Bounds on the lowest ⁴T₁ and ⁴T₂ levels of three electrons on charges 3/2, 1/2, 1/2, 1/2 and 1/2 (centred tetrahedron, R = 2.5 bohr)

Three electrons move in the continuum around fixed point charges: X(2), X(3), X(4) and X(5) form a regular tetrahedron, at a distance R from X(1) at its centre, where R = 2.5. In atomic units Ĥ = h₁ + h₂ + h₃ + 1/r₁₂ + 1/r₁₃ + 1/r₂₃, with h = −∇²/2 − (3/2)/r_X(1) − (1/2)/r_X(2) − (1/2)/r_X(3) − (1/2)/r_X(4) − (1/2)/r_X(5). Energies omit the Coulomb energy among the centres, 4·(3/4)/2.5 + 6·(1/4)/4.082 ≈ 1.567. The point group is Td, with X(1) at (0, 0, 0) and X(2) at (1.44, 1.44, 1.44) and the others placed by symmetry. In each of the sectors ⁴T₁ (transforming like z(x² − y²)) and ⁴T₂ (transforming like z), the levels are E₀ ≤ E₁ ≤ …, with each multiplet counted once. Enclose E₀.

Bounds are rounded outwards (lower ones and ρ down, upper ones up). Percentage gaps come from the printed numbers.

The simplest bound unites the centres. With the hydrogen-like g_A = −∇²/2 − 3.5/r_A, h = (3/7)g_X(1) + (1/7)g_X(2) + (1/7)g_X(3) + (1/7)g_X(4) + (1/7)g_X(5), so dropping the repulsion and filling each g's shells gives at least −9.1875 for quartets (1s 2s 2p). The states of h below −0.28 are counted by the eigenvalues above 1 of its Birman–Schwinger kernel. Expanding that in 1425 Sturmians, with a bound on the rest, shows that eigenvalue number 31 is at most 0.962, so there are only 30: 5×a₁ + 6×t₂ + 2×e + t₁. Gaussian orbitals |i⟩ approximate those, and 2×a₁ + 2×t₂ + e more allow for correlation. Bounds on their residuals prove h ≥ Σ eᵢ|i⟩⟨i| − 0.28(1 − P), where P projects on all 40. These are the main ones used below, with their radius about the centre of charge, their mean inverse distance from each kind of centre (which shows where they sit) and their e:

orbital | √⟨r²⟩ | ⟨1/r_X(1)⟩ | ⟨1/r_X(2)⟩ | e
1a₁ | 1.14 | 1.50 | 0.40 | −1.9248
1t₂ | 2.58 | 0.49 | 0.39 | −0.9989
2a₁ | 3.04 | 0.57 | 0.36 | −0.9194
2t₂ | 3.60 | 0.34 | 0.32 | −0.6346
1e | 3.9 | 0.31 | 0.28 | −0.5872
3t₂ | 5.1 | 0.29 | 0.23 | −0.5129
1t₁ | 5.6 | 0.21 | 0.21 | −0.3774

Without repulsion a configuration has its bare energy, the sum of its e. Bazley's projection restores part of the repulsion: by Cauchy–Schwarz, 1/r₁₂ is at least the operator that is (Q r₁₂ Q)⁻¹ on a set Q of orbital pairs and 0 elsewhere. One use of it is to split Ĥ into pairs, as half the sum of hᵢ + hⱼ + 2/rᵢⱼ. Each term is then above −2.211 (³T₂) as a triplet. That gives (3/2)(−2.211) ≥ −3.317 for quartets, whose three pairs are all triplets. With the three projected repulsions kept together, a state with an electron outside P is only known to lie above the other two electrons' bound plus that electron's −0.28. That is a ceiling on the bounds, at −2.538 − 0.28 = −2.818 for quartets. With all pairs in Q, the sectors with the lowest bounds are:

sector | lowest configuration | bare | configurations | E₀ ≥
⁴T₁ | 1a₁ (1t₂)² | −1.9248 − 0.9989 − 0.9989 = −3.9226 | 1198 | −2.898
⁴T₂ | 1a₁ 1t₂ 2a₁ | −1.9248 − 0.9989 − 0.9194 = −3.8431 | 1289 | −2.893
⁴A₁ | 1a₁ 1t₂ 2t₂ | −1.9248 − 0.9989 − 0.6346 = −3.5583 | 454 | ceiling
⁴E | 1a₁ 1t₂ 2t₂ | −1.9248 − 0.9989 − 0.6346 = −3.5583 | 801 | ceiling
⁴A₂ | 1a₁ 1t₂ 1t₁ | −1.9248 − 0.9989 − 0.3774 = −3.3011 | 363 | ceiling

The next bare energies in ⁴T₁ are 1a₁ 1t₂ 2t₂ at −3.5583, 1a₁ 1t₂ 1e at −3.5109 and 1a₁ 1t₂ 3t₂ at −3.4366. The next bare energies in ⁴T₂ are 1a₁ 1t₂ 2t₂ at −3.5583, 1a₁ 1t₂ 1e at −3.5109 and 1a₁ 2a₁ 2t₂ at −3.4788. With Q limited to pairs of the lowest orbitals (18 s in all), the ceiling and the first two levels' bounds are:

orbitals | ⁴T₁ ceiling | E₀ ≥ | E₁ ≥ | ⁴T₂ ceiling | E₀ ≥ | E₁ ≥
4 | −3.125 | −3.222 | −3.197 | −3.125 | −3.481 | −3.479
5 | −2.840 | −3.195 | −3.192 | −2.840 | −3.192 | −3.154
8 | −2.836 | −3.143 | −3.069 | −2.836 | −3.143 | −3.069
13 | −2.829 | −2.927 | −2.927 | −2.829 | −3.030 | −2.950
18 | −2.829 | −2.927 | −2.915 | −2.829 | −2.927 | −2.911
30 | −2.827 | −2.911 | ceiling | −2.827 | −2.908 | ceiling
34 | −2.826 | −2.910 | ceiling | −2.826 | −2.907 | ceiling
40 | −2.818 | −2.898 | ceiling | −2.818 | −2.893 | ceiling

For a normalized ψ of K symmetrized correlated Gaussians, λ = ⟨Ĥ⟩ is an upper bound and r = (Ĥ − λ)ψ is the residual. If λ < ρ ≤ E₁, then (Ĥ − E₀)(Ĥ − ρ) ≥ 0, which gives Temple's E₀ ≥ λ − ‖r‖²/(ρ − λ). Even with half its kinetic energy, h is certified to stay above −3.3. So with T the electrons' kinetic energy and any s > 0, Ĥ + c ≥ (T + s)/2 for c = 9.9 + s/2. Dividing the product by Ĥ + c discounts the residual's short wavelengths, and gives the weighted bound E₀ ≥ λ − μ(ρ + c)/(ρ − λ) for a certified μ ≥ 2⟨r|(T + s)⁻¹|r⟩. Both norms are rounded up far enough to cover the rounding of λ.

⁴T₁ has ρ = −2.818, s = 2 and c = 10.9:

K | λ | ‖r‖² | μ | Temple's bound | weighted bound | seconds
2 | −2.827 | 1.38 | 0.0926 | −156.2 | −85.982 | 0.2
4 | −2.866 | 0.980 | 0.0345 | −23.3 | −8.675 | 0.5
8 | −2.882 | 0.630 | 0.0139 | −12.73 | −4.638 | 1.5
16 | −2.887 | 0.370 | 0.00537 | −8.25 | −3.516 | 4.3
32 | −2.8900 | 0.225 | 0.00168 | −6.02 | −3.0786 | 19
64 | −2.8907 | 0.121 | 0.000513 | −4.56 | −2.9478 | 72
128 | −2.8909 | 0.0691 | 0.000129 | −3.839 | −2.9053 | 310

In the last row ρ − λ = 0.0729, so the weighted bound subtracts 0.000129·8.082/0.0729 ≤ 0.0144.

⁴T₂ has ρ = −2.818, s = 2 and c = 10.9:

K | λ | ‖r‖² | μ | Temple's bound | weighted bound | seconds
2 | −2.823 | 1.63 | 0.0874 | −328.9 | −144.097 | 0.2
4 | −2.860 | 1.13 | 0.0342 | −29.8 | −9.442 | 0.6
8 | −2.875 | 0.784 | 0.0166 | −16.7 | −5.229 | 1.5
16 | −2.8831 | 0.507 | 0.00567 | −10.68 | −3.5871 | 5.3
32 | −2.8855 | 0.277 | 0.00164 | −6.99 | −3.0819 | 18
64 | −2.8862 | 0.152 | 0.000445 | −5.12 | −2.9390 | 72
128 | −2.8864 | 0.0815 | 0.000124 | −4.08 | −2.9011 | 270

In the last row ρ − λ = 0.0684, so the weighted bound subtracts 0.000124·8.082/0.0684 ≤ 0.0147.

Here are the lower bounds together. In brackets is each one's gap to the best upper bound, relative to the mean electron repulsion (0.895 for ⁴T₁, 0.835 for ⁴T₂).

method | ⁴T₁ | ⁴T₂
united centres | −9.188 (704%) | −9.188 (755%)
bare | −3.9226 (115%) | −3.8431 (115%)
pairs | −3.317 (48%) | −3.317 (52%)
Bazley, 40 orbitals | −2.898 (0.79%) | −2.893 (0.79%)
Temple | −3.839 (106%) | −4.08 (143%)
weighted | −2.9053 (1.6%) | −2.9011 (1.8%)
E₀ ∈ | [−2.898, −2.8909] | [−2.893, −2.8864]

⁴T₂ − ⁴T₁ is in [−0.0021, 0.0116], so their order is undecided. Adding at least 1.567 for the centres puts ⁴T₁ above −1.331, at least 0.044 above separated centres with one 1s electron on a charge 3/2, one 1s electron on a charge 1/2 and one 1s electron on another charge 1/2 (−9/8 − 1/8 − 1/8 = −1.375). With only ⁴T₂ ≥ −2.893 from the same methods, this does not prove ⁴T₁ to be the lowest quartet. The last trial functions have these means, which are not bounds (Σ runs over the electrons or their pairs, and equivalent centres are averaged):

state | kinetic energy | r₁₂ | Σ1/rᵢⱼ | Σ1/r_X(1) | Σ1/r_X(2)
⁴T₁ | 1.654 | 3.95 | 0.895 | 2.151 | 1.107
⁴T₂ | 1.776 | 4.34 | 0.835 | 2.257 | 1.056